Klein–Gordon levels of a kaon bound to a uniformly charged Au nucleus, from both sides

In the continuum in three dimensions (ħ = c = 1, unit mass), (E − V)²ψ = (1 − ∇²)ψ with V = −0.577(3 − r²/324)/36 for r < 18 and −0.577/r beyond. This models a fixed nucleus with Z = 79, with rounded parameters and no other forces, and mc² is taken as 493.7 MeV. Bound the lowest positive E for ℓ = 0, ℓ = 1 and ℓ = 2. Errors are relative to the binding energy 1 − E.

Bounds are rounded outwards (lower ones down, upper ones up). Errors come from the printed numbers.

In each sector, and for any φ(r), completing a square gives 1 − ∇² ≥ M = 1 + φ′ + (2ℓ + 2)φ/r − φ². A solution needs (E − V)² ≥ M somewhere, and V ≤ 0, so E ≥ inf L with L = V + √M. From above, a trial energy E < 1 is at or above the level once ⟨(E − V)²⟩ ≥ 1 + ⟨p²⟩ in some state, so any reduced radial function u gives E ≤ ⟨V⟩ + √(1 + ⟨p²⟩ − ⟨V²⟩ + ⟨V⟩²). From a simple start, and with coefficients from convex optimization, each step adds the term that does best and can be rounded and proved in interval arithmetic, with near ties going to the shorter formula. A few of the others, picked by rank, are compared with it, using unrounded and uncertified optima. The tables give L at a few radii, the lower bound's error, and the time to round and prove it. Errors are measured from the middle of a validated node count's interval.

Take ℓ = 0. A point nucleus gives no bound, since 0.577 > 0.5.
1. With φ = 0.1, M = 0.2/r + 0.99 and L ≥ 0.9618, tightest at r ≈ 10.
2. Adding r/(2500 + r²) removes 83% of the error. That gain would be 96% as large with r e^(−0.02r) and 36% with r/(50 + r). With φ = 0.005 + 22.6r/(2500 + r²), M = 0.01/r + 0.999975 + 67.8/(2500 + r²) − 0.226r/(2500 + r²) − 555.96r²/(2500 + r²)² and L ≥ 0.96577, tightest at r ≈ 9.0.
3. Adding e^(−0.02r) removes 57% of the error. That gain would be 78% as large with r/√(2500 + r²) and 11% with 1/(5 + r). With φ = −0.25 + 36.6r/(2500 + r²) + 0.25e^(−0.02r), M = −0.5/r + 0.9375 + 0.5e^(−0.02r)/r + 0.12e^(−0.02r) − 0.0625e^(−0.04r) + 109.8/(2500 + r²) + 18.3r/(2500 + r²) − 18.3r e^(−0.02r)/(2500 + r²) − 1412.76r²/(2500 + r²)² and L ≥ 0.96624, tightest at r ≈ 0, 11 and 35.
A node count gives 0.96659922 < E < 0.96659923.
step | L(2) | L(6.4) | L(11) | L(17) | L(30) | error | time
1 | 0.9961 | 0.9645 | 0.9620 | 0.9671 | 0.9791 | 14% | 30 ms
2 | 0.96775 | 0.96593 | 0.96588 | 0.96763 | 0.96817 | 2.5% | 90 ms
3 | 0.96642 | 0.96641 | 0.96624 | 0.96711 | 0.96675 | 1.1% | 0.2 s
u = r e^(−0.12r) has ⟨p²⟩ = 9/625 = 0.0144, ⟨V⟩ ≈ −0.03915 and ⟨V²⟩ ≈ 0.00160, so the root is about 1.00714 and E ≤ 0.9680 (4.2%). u = r e^(−0.403√(r² + 1600)) has ⟨p²⟩ ≈ 0.01403096, ⟨V⟩ ≈ −0.04036878 and ⟨V²⟩ ≈ 0.00166512, so the root is about 1.00697342 and E ≤ 0.9666047 (0.016%). The Schrödinger level, near 0.9666415 with its rest mass, is too high by about 0.13%.

Take ℓ = 1. As V ≥ −0.577/r, N = ½ + √(2.25 − 0.332929) ≈ 1.88458 gives E ≥ N/√(N² + 0.332929) ≥ 0.9561 (81%).
1. With φ = 0.14, M = 0.56/r + 0.9804 and L ≥ 0.9717, tightest at r ≈ 14.
2. Adding r e^(−0.2r) removes 87% of the error. That gain would be 82% as large with r/√(400 + r²). With φ = 0.199 − 0.074r e^(−0.2r), M = 0.796/r + 0.960399 − 0.37e^(−0.2r) + 0.044252r e^(−0.2r) − 0.005476r²e^(−0.4r) and L ≥ 0.97527, tightest at r ≈ 6.1 and 17.
A node count gives 0.97578563 < E < 0.97578564.
step | L(6) | L(11) | L(16) | L(22) | L(30) | error | time
1 | 0.9899 | 0.9734 | 0.9723 | 0.9767 | 0.9803 | 17% | 20 ms
2 | 0.97532 | 0.97651 | 0.97532 | 0.97557 | 0.97539 | 2.1% | 80 ms
u = r² e^(−0.14r) has ⟨p²⟩ = 0.0196, ⟨V⟩ ≈ −0.033106 and ⟨V²⟩ ≈ 0.001177, so the root is about 1.009712 and E ≤ 0.97661 (3.4%). u = r² e^(−0.265√(r² + 625)) has ⟨p²⟩ ≈ 0.02085567, ⟨V⟩ ≈ −0.03455284 and ⟨V²⟩ ≈ 0.00124853, so the root is about 1.01034699 and E ≤ 0.9757942 (0.035%).

Take ℓ = 2. As V ≥ −0.577/r, N = ½ + √(6.25 − 0.332929) ≈ 2.93250 gives E ≥ N/√(N² + 0.332929) ≥ 0.9811 (16%).
1. With φ = 0.17, M = 1.02/r + 0.9711 and L ≥ 0.9816, tightest at r ≈ 17.
2. Adding r e^(−0.2r) removes 84% of the error. That gain would be 47% as large with r/(2500 + r²). With φ = 0.176 − 0.063r e^(−0.2r), M = 1.056/r + 0.969024 − 0.441e^(−0.2r) + 0.034776r e^(−0.2r) − 0.003969r²e^(−0.4r) and L ≥ 0.98342, tightest at r ≈ 16 and 39.
3. Adding r/(25 + r²) removes 38% of the error. That gain would be 97% as large with r/√(400 + r²). With φ = 0.14 − 0.0997r e^(−0.2r) + 1.075r/(25 + r²), M = 0.84/r + 0.9804 − 0.6979e^(−0.2r) + 0.047856r e^(−0.2r) − 0.00994009r²e^(−0.4r) + 7.525/(25 + r²) − 0.301r/(25 + r²) + 0.214355r²e^(−0.2r)/(25 + r²) − 3.305625r²/(25 + r²)² and L ≥ 0.98355, tightest at r ≈ 8.1, 16 and 29.
A node count gives 0.98376621 < E < 0.98376622.
step | L(9) | L(15) | L(21) | L(30) | L(40) | error | time
1 | 0.9973 | 0.9824 | 0.9823 | 0.9833 | 0.9839 | 13% | 20 ms
2 | 0.98374 | 0.98345 | 0.98408 | 0.98361 | 0.98344 | 2.1% | 70 ms
3 | 0.98366 | 0.98363 | 0.98392 | 0.98356 | 0.98412 | 1.3% | 0.1 s
u = r³ e^(−0.15r) has ⟨p²⟩ = 9/400 = 0.0225, ⟨V⟩ ≈ −0.027104 and ⟨V²⟩ ≈ 0.000809, so the root is about 1.011151 and E ≤ 0.98405 (1.7%). u = r^4.13 e^(−0.207r) has ⟨p²⟩ ≈ 0.023050927, ⟨V⟩ ≈ −0.027656416 and ⟨V²⟩ ≈ 0.000825320, so the root is about 1.011429921 and E ≤ 0.9837736 (0.045%).

Without the node counts, the best bounds above put the steps from one of these levels to the next between 4.27 and 4.72 MeV, and between 3.82 and 4.20 MeV.